Ground-state energy in 9 dimensions of matter with the softened repulsion 1/(r² + 1)⁵

Identical classical particles lie in 9 dimensions at mean density 1, with the pair energy v(r) = 1/(r² + 1)⁵. Bound e₀, the infimum of the energy per particle e over all periodic configurations, with any cell and any number of particles in it.

Bounds are rounded outwards (lower ones down, upper ones up). Gaps come from the printed bounds.

The potential is a mixture of Gaussians, v = ∫ exp(−τr²) dμ with dμ = τ⁴ exp(−τ) dτ/Γ(5). Each is positive and has a positive transform, so it contributes at least the larger of 0 and [(π/τ)^(9/2) − 1]/2. So split v at τ = π into the narrow part s and the wide part w, with ŵ(k) = ∫₀^π (π/τ)^(9/2) exp(−π²k²/τ) dμ. Poisson summation gives
e = b + ½ Σ n s(r) + ½ Σ m ŵ(k),
where n is the mean number of partners at distance r, m ≥ 0 is the Bragg intensity at |k| > 0 (1 for each reciprocal vector of a lattice), and transforms use exp(−2πik·x). Both sums are nonnegative, as in Onsager's argument, so e₀ ≥ b = [ŵ(0) − w(0)]/2 ≈ (12.595402 − 0.209063)/2, which rounds down to 6.193169.

The lowest six of 8 crystals, with both sums taken over all shells and their tails bounded:
crystal | first two r (n) | ½ Σ n s | first two k (m) | ½ Σ m ŵ | e, at most
D₉⁺ | 1.414 (144), 1.5 (256) | 0.02176 | 1.414 (144), 1.5 (256) | 0.02460 | 6.23953
A₉⁺⁵ | 1.331 (90), 1.488 (90) | 0.025335 | 1.344 (90), 1.503 (252) | 0.028530 | 6.24704
A₉⁺² | 1.344 (90), 1.503 (252) | 0.02500 | 1.331 (90), 1.488 (90) | 0.02900 | 6.24717
D₉* | 1.08 (18), 1.527 (144) | 0.044932 | 1.309 (144), 1.852 (2034) | 0.042822 | 6.28093
D₉ | 1.309 (144), 1.852 (2034) | 0.036893 | 1.08 (18), 1.527 (144) | 0.054891 | 6.28496
A₉* | 1.078 (20), 1.438 (90) | 0.050680 | 1.244 (90), 1.76 (1260) | 0.051622 | 6.29548

The sums can't both be small. For any radial Schwartz function g, Σ n g(r) − Σ m ĝ(k) = ĝ(0) − g(0), so g ≤ s and ĝ ≥ −ŵ give Cohn and Kumar's bound e₀ ≥ b + [ĝ(0) − g(0)]/2. One shell, the same in r and k, satisfies this identity for every cubic in x = πr² times e⁻ˣ if 8x² − 78x + 143 = 0 and n = m = eˣ/((4/9)x − 1). The larger root is x = 7.302, so r = 1.5246 and n = 660.6. A cubic can thus gain at most (660.6/2)(5.393×10⁻⁵ + 6.025×10⁻⁵), which rounds up to 0.0378. With x = πr² and y = πk², the transform takes x, x², x³ times e⁻ˣ to 4.5 − y, 24.75 − 11y + y², 160.875 − 107.25y + 19.5y² − y³ times e⁻ʸ. So
g = (−0.044 + 0.00106x + 0.0082x² − 0.000826x³) e⁻ˣ has
ĝ = (0.03083725 − 0.0026715y − 0.007907y² + 0.000826y³) e⁻ʸ.
Interval arithmetic proves both inequalities for this pair, which gains 0.037418625: e₀ ≥ 6.2305.

Optimized polynomials, verified in the same way. Gaps are relative to the correlation energy, 0.1359, by which the upper bound undercuts the 6.3754 of uncorrelated particles. The shells (uncertified) are the first with a weight over 0.001 in the relaxed optimum, the cheapest n, m ≥ 0 that obey Poisson's formula to that degree. No configuration need have them.
degree | r (n) | k (m) | lower bound | gap | seconds
3 | 1.525 (661) | 1.525 (661) | 6.23088 | 6.4% | 0.1
7 | 1.474 (437), 2.114 (7732) | 1.474 (437), 2.114 (7732) | 6.23677 | 2.0% | 0.2
11 | 1.464 (402), 2.053 (5143) | 1.464 (402), 2.053 (5143) | 6.23789 | 1.2% | 0.2
19 | 1.461 (391), 2.032 (4417) | 1.461 (391), 2.032 (4417) | 6.23823 | 0.96% | 0.3
31 | 1.46 (390), 2.03 (4348) | 1.46 (390), 2.03 (4348) | 6.23825 | 0.94% | 0.6
So 6.23825 ≤ e₀ ≤ 6.23953.

On the D₉⁺ crystal, the slack n (s − g)/2 or m (ŵ + ĝ)/2 of the last g is shared as 27.7% at r = 1.414, 17.3% at r = 1.5, 1.7% at r = 2, 29.6% at k = 1.414, 18.2% at k = 1.5, 1.8% at k = 2 and 3.7% farther out.

With the g of degree 31, Σ n (s − g) is at most twice the gap of 0.00128 in any configuration at least as good as the best crystal here. For r ≤ 1.15, s − g ≥ 0.0013, so a particle averages at most 2.0 partners there, where an ideal gas has 12.